Weighted Anderson clusters for the spin-1 Heisenberg two-leg ladder with four-spin exchange

Each cell n ∈ ℤ has spins aₙ and bₙ of length 1 (ħ = 1), and

H = Σₙ [aₙ·aₙ₊₁ + bₙ·bₙ₊₁ + aₙ·bₙ − 0.25 (aₙ·bₙ)(aₙ₊₁·bₙ₊₁)].

Bound the ground-state energy per cell, e, by sharing each coupling among its copies in a finite cluster, equally and then optimally.

Gaps come from the printed, rounded bounds.

If the translates of K add up to H, then e is at least K's lowest level. All bounds are verified and rounded outwards. On the consecutive sites a₁, b₁, a₂, b₂ (written a₁…b₂), equal shares give

K = a₁·a₂ + b₁·b₂ + (1/2) (a₁·b₁ + a₂·b₂) − (1/4) (a₁·b₁)(a₂·b₂).

For total spin 0, with a₁ + b₁ of length 0, 1 or 2, the matrix is [[−3, −4√3/3, 0], [−4√3/3, −9/4, −√15/3], [0, −√15/3, −9/4]]. The sectors of K begin at −5.2172 for total spin 0 (3 multiplets), −4.147 for 1 (6), −2.292 for 2 (6), 0.25 for 3 (3) and 2.75 for 4 (1). The lowest is a root of 16λ³ + 120λ² + 185λ − 29. So e ≥ −5.218.

On a₁…a₃, equal shares give

K = (1/2) (a₁·a₂ + a₂·a₃ + a₁·b₁ + a₂·b₂) + b₁·b₂ − (1/4) (a₁·b₁)(a₂·b₂).

The lowest sectors of K begin at −4.005 for total spin 0 (6 multiplets), −4.7573 for 1 (15), −3.563 for 2 (15) and −1.783 for 3 (10). So e ≥ −4.758.

The lowest multiplet has ⟨a₁·a₂⟩ = −1.33 and ⟨a₂·a₃⟩ = −1.15; ⟨a₁·b₁⟩ = −1.44 and ⟨a₂·b₂⟩ = −1.35. To first order, moving part of a positive coupling to a copy with a higher mean raises the level. Optimizing and rounding gives

K = 0.4 a₁·a₂ + 0.6 a₂·a₃ + b₁·b₂ + 0.1 a₁·b₁ + 0.9 a₂·b₂ − 0.25 (a₁·b₁)(a₂·b₂).

The lowest sectors of K begin at −4.107 for total spin 0, −4.730 for 1, −3.764 for 2 and −2.115 for 3. So e ≥ −4.730.

Matrix-product states of bond dimension χ give e ≤ −3.859 (χ = 2), −4.219 (χ = 4), −4.263 (χ = 8), −4.297 (χ = 16), −4.299 (χ = 32) and −4.300 (χ = 48). For 7 of the 11 clusters tried, picked by their results, the table has the lower bound with equal shares, that level's total spin, and the bound with optimized shares. A gap is the distance to −4.300 as a fraction of |e| ≈ 4.300.

cluster | spins | states | equal shares | total spin | gap | optimized | gap | time
a₁…b₂ | 4 | 81 | −5.218 | 0 | 21% | −5.218 | 21% | 0.01 s
a₁…a₃ | 5 | 243 | −4.758 | 1 | 11% | −4.730 | 10% | 0.03 s
b₁…a₄ | 6 | 729 | −4.475 | 2 | 4.1% | −4.475 | 4.1% | 0.07 s
a₁…a₄ | 7 | 2187 | −4.513 | 1 | 5.0% | −4.449 | 3.5% | 0.1 s
a₁…b₄ | 8 | 6561 | −4.563 | 0 | 6.1% | −4.429 | 3.0% | 2 s
b₁…a₅ | 8 | 6561 | −4.486 | 0 | 4.3% | −4.443 | 3.3% | 0.4 s
a₁…a₅ | 9 | 19683 | −4.455 | 1 | 3.6% | −4.386 | 2.0% | 2 s

So −4.386 ≤ e ≤ −4.300. The lower bound comes from the row a₁…a₅, whose shares are listed below. Optimized, a₁…a₄ already beats the −4.455 of nine spins with equal shares. On a₁…a₄ optimizing gains 0.064. With the rest kept equal, reweighting aₙ·aₙ₊₁, bₙ·bₙ₊₁ and aₙ·bₙ alone recovers over 99.9% of the unrounded gain; (aₙ·bₙ)(aₙ₊₁·bₙ₊₁) alone, 37% (separate gains need not add up).

On a₁…a₅, the rounded shares below, listed from left to right, prove e ≥ −4.386. At the optimum, some state of the lowest level gives all copies of a term one mean. The means are uncertified.

term | copies' means at equal shares | new shares | common mean at the optimum | trial state
aₙ·aₙ₊₁ | −1.24, −1.08, −1.12, −1.26 | 0.17, 0.35, 0.32, 0.16 | −1.135 | −1.080
bₙ·bₙ₊₁ | −1.25, −1.05, −1.27 | 0.21, 0.48, 0.31 | −1.162 | −1.080
aₙ·bₙ | −1.63, −1.46, −1.45, −1.44 | −0.03, 0.37, 0.49, 0.17 | −1.493 | −1.523
(aₙ·bₙ)(aₙ₊₁·bₙ₊₁) | 2.60, 2.25, 2.28 | −0.05, −0.12, −0.08 | 2.383 | 2.464

Periodic rings have the uncertified energies per cell −4.4284 for 4 cells (below [−4.386, −4.300]) and −4.1721 for 5 (above).

With coupling J on (aₙ·bₙ)(aₙ₊₁·bₙ₊₁), the cluster a₁…a₃ has these rounded best shares. The upper bounds use χ ≤ 16.

J | equal-share bound | shares of aₙ·aₙ₊₁ | aₙ·bₙ | e ≥ | e ≤
−0.125 | −4.477 | 0.4, 0.6 | 0.2, 0.8 | −4.459 | −4.006
−0.375 | −5.066 | 0.4, 0.6 | 0.1, 0.9 | −5.030 | −4.623
−0.5 | −5.400 | 0.3, 0.7 | 0, 1 | −5.351 | −4.981
−0.75 | −6.136 | 0.25, 0.75 | −0.25, 1.25 | −6.061 | −5.768